A Delsarte–Yudin test of a cyclic code of length 21 and dimension 9 over GF(2) as a ground state of exp(−2r²) on S²⁰

N = 512 classical particles lie on the unit sphere in ℝ²¹, and r is the chord between two. The energy E sums exp(−2r²) over all 130816 pairs, and E₀ is its minimum. The candidate is the sequences of length 21 over GF(2) that obey the linear recurrence with characteristic polynomial z⁹ + z⁸ + z⁷ + z⁵ + z⁴ + z + 1, with each symbol replaced by ±1 and the whole vector normalized.

Bounds are rounded outwards (lower ones down, upper ones up). Unlike other decimals, differences from a bound (also as percentages) use its printed value.

Words that differ in w places have the inner product 1 − (2/21)w. The code is linear, and listing it gives each word's partners as 210 at w = 8, 280 at w = 12, 21 at w = 16.

With t = x·y = 1 − r²/2, a pair has f(t) = exp(4t − 4). The zonal polynomials of S²⁰ are P₁ = t, P₂ = (21t² − 1)/20, P₃ = (23t³ − 3t)/20, P₄ = (575t⁴ − 138t² + 3)/440, P₅ = (135t⁵ − 50t³ + 3t)/88, P₆ = (1305t⁶ − 675t⁴ + 75t² − 1)/704, … Decimals are calculated from unrounded values, and then rounded.
t | partners n | f | P₂ | P₃ | P₄ | P₅
−11/21 | 21 | 0.00225357 | 5/21 | −803/9261 | 40955/2139291 | 1501/453789
−1/7 | 280 | 0.0103432 | −1/35 | 31/1715 | 127/132055 | −611/184877
5/21 | 210 | 0.0474718 | 1/105 | −187/9261 | −0.0067620 | 8095/4991679
So E/N = ½ Σ n f = 6.45625. The candidate's structure factors S_k = 1 + Σ n P_k are S₁ = 0, S₂ = 0, S₃ = 0, S₄ = 25600/101871, S₅ = 12800/26411, S₆ = 621568/453789, so it's a 3-design. Any configuration's S_k are sums of squares, and for h = Σ c_k P_k,
2E/N = 512c₀ − h(1) + Σ n (f − h) + Σ_(k≥1) c_k S_k.
A bound needs h ≤ f and c₁, c₂, … ≥ 0.

Interpolating f at its own −11/21, −11/21, −1/7, −1/7, 5/21, 5/21 gives Newton coefficients 0.00225357, 0.00901429, 0.0320799, 0.0545502, 0.0909791, 0.0985066, and h = 0.0265272 + 0.102104 P₁ + 0.185423 P₂ + 0.20834 P₃ + 0.152177 P₄ + 0.0642117 P₅. It proves E₀/N ≥ 6.4215, and misses the candidate by (c₄S₄ + c₅S₅)/2 ≈ 0.035.

In an ideal 5-design, the 511 partners would have Σt = −1, Σt² = 491/21, Σt³ = −1, Σt⁴ = 351/161, Σt⁵ = −1. Gauss quadrature puts them at the roots of 598t³ + 483t² − 36t − 21, that is at −0.8292, −0.1953, 0.2168, with weights 2.66, 264.53, 243.81. Let h touch f nearby. The divided differences of f at −4/5, −4/5, −1/5, −1/5, 1/5, 1/5 are
order 0: 0.000746586, 0.000746586, 0.00822975, 0.00822975, 0.0407622, 0.0407622
order 1: 0.00298634, 0.0124719, 0.032919, 0.0813311, 0.163049
order 2: 0.0158093, 0.0340784, 0.12103, 0.204294
order 3: 0.0304485, 0.086952, 0.208159
order 4: 0.0565035, 0.121208
order 5: 0.0647041
Newton's products expand as
t + 4/5 = 4/5 + P₁
(t + 4/5)² = 361/525 + (8/5) P₁ + (20/21) P₂
(t + 4/5)²(t + 1/5) = 187/875 + (627/575) P₁ + (12/7) P₂ + (20/23) P₃
(t + 4/5)²(t + 1/5)² = 9526/100625 + (334/575) P₁ + (52/35) P₂ + (40/23) P₃ + (88/115) P₄
(t + 4/5)²(t + 1/5)²(t − 1/5) = 13172/1509375 + (1548/14375) P₁ + (244/525) P₂ + (3484/3105) P₃ + (792/575) P₄ + (88/135) P₅
So h = 0.0264275 + 0.101272 P₁ + 0.181274 P₂ + 0.197346 P₃ + 0.13236 P₄ + 0.0421775 P₅. The slack f − h = (t + 4/5)²(t + 1/5)²(t − 1/5)² f⁽⁶⁾(ξ)/720 is nonnegative, like every derivative of f. Hence E₀/N ≥ (512c₀ − h(1))/2 ≈ (512 × 0.0264275 − 0.680857)/2, and
6.4250 ≤ E₀/N ≤ 6.4563.

These bounds differ by 0.0313, which is 8.9% of the 0.352 saved over random positions. Of the slack, 5.1% comes from t = −11/21, 3.3% from t = −1/7, 5.7% from t = 5/21, 53.2% from S₄ and 32.7% from S₅.

Lower degrees give 4.6 (degree 1, contacts at −0.002), 5.3 (degree 2, contacts at −1, 0.044), 6.362 (degree 3, contacts at −0.235, 0.194) and 6.419 (degree 4, contacts at −1, −0.204, 0.213).